Temple's inequality by Wick ordering in two dimensions

(a) A particle in two dimensions has H = −∇² + V with V = x⁴/4 + x²y²/5 + 4x² + y² (ħ²/2m = 1). E₀ is its lowest energy. Enclose E₀ from the mean and variance of H in a Gaussian.
(b) As in (a), with V = x⁴/4 + x²y²/5 + 4x² + 4y².

Bounds are rounded outwards (lower ones down, upper ones up), and energy variances are rounded up. Gaps and percentages come from the rounded numbers as printed.

(a) The ground state is unchanged by every reversal of coordinates that keeps V; let E₁ be the next such level. With V₀ = 4x² + y²,
  V − V₀ = x⁴/4 + x²y²/5
V₀'s first such excited state is the one that grows as y² times its Gaussian, at 2 + 1 + 2 + 2 = 7, so E₁ ≥ 7 = ρ. If E₁ ≥ ρ, then (H − E₀)(H − ρ) ≥ 0, so a state of mean energy η < ρ and variance σ² gives Temple's bounds η − σ²/(ρ − η) ≤ E₀ ≤ η.

If a Gaussian φ² gives x the variance α, the Wick powers :x²: = x² − α, :x³: = x³ − 3αx and :x⁴: = x⁴ − 6αx² + 3α² are orthogonal, with ⟨(:xⁿ:)²⟩ = n!αⁿ. Mixed powers are their products. In them, the constant term of Hφ/φ is η and the rest gives σ².

Take φ = e^(−x² − y²/2), with variances (1/4, 1/2). Then
  Hφ/φ = x⁴/4 + x²y²/5 + 3
    = (1/4):x⁴: + (1/5):x²y²: + (19/40):x²: + (1/20):y²: + 983/320
  σ² = (1/4)²(3/32) + (1/5)²(1/16) + (19/40)²(1/8) + (1/20)²(1/2) ≤ 0.0379
with 74% of that from :x²:. So η = 983/320 and E₀ ≥ 983/320 − 0.0379/(7 − 983/320) > 3.0622.

So 3.0622 ≤ E₀ ≤ 3.0719, a gap of 0.32% of the zero-point energy. Numerically (uncertified) E₀ ≈ 3.06798. On the same scale the lower bound misses it by 0.19%, and the upper by 0.13%.

(b) With V₀ = 4x² + 4y²,
  V − V₀ = x⁴/4 + x²y²/5
V₀'s first such excited state is the one that grows as x² times its Gaussian, at 2 + 2 + 4 + 4 = 12, so E₁ ≥ 12 = ρ.

Take φ = e^(−x² − y²), with variances (1/4, 1/4). Then
  Hφ/φ = x⁴/4 + x²y²/5 + 4
    = (1/4):x⁴: + (1/5):x²y²: + (17/40):x²: + (1/20):y²: + 1299/320
  σ² = (1/4)²(3/32) + (1/5)²(1/64) + (17/40)²(1/8) + (1/20)²(1/8) ≤ 0.0294
with 77% of that from :x²:. So η = 1299/320 and E₀ ≥ 1299/320 − 0.0294/(12 − 1299/320) > 4.05567.

Take φ = e^(−21x²/20 − y²), with variances (5/21, 1/4). Then
  Hφ/φ = x⁴/4 + x²y²/5 − 41x²/100 + 41/10
    = (1/4):x⁴: + (1/5):x²y²: − (1/350):x²: + (1/21):y²: + 11927/2940
  σ² = (1/4)²(5000/64827) + (1/5)²(25/1764) + (1/350)²(50/441) + (1/21)²(1/8) ≤ 0.00568
with 85% of that from :x⁴:. So η = 11927/2940 and E₀ ≥ 11927/2940 − 0.00568/(12 − 11927/2940) > 4.05608.

So 4.05608 ≤ E₀ ≤ 4.05681, a gap of 0.018% of the zero-point energy. Numerically (uncertified) E₀ ≈ 4.056464. On the same scale the lower bounds 4.05567 and 4.05608 miss it by 0.020% and under 0.01%, and the upper bounds 4.05938 and 4.05681 by 0.072% and under 0.01%.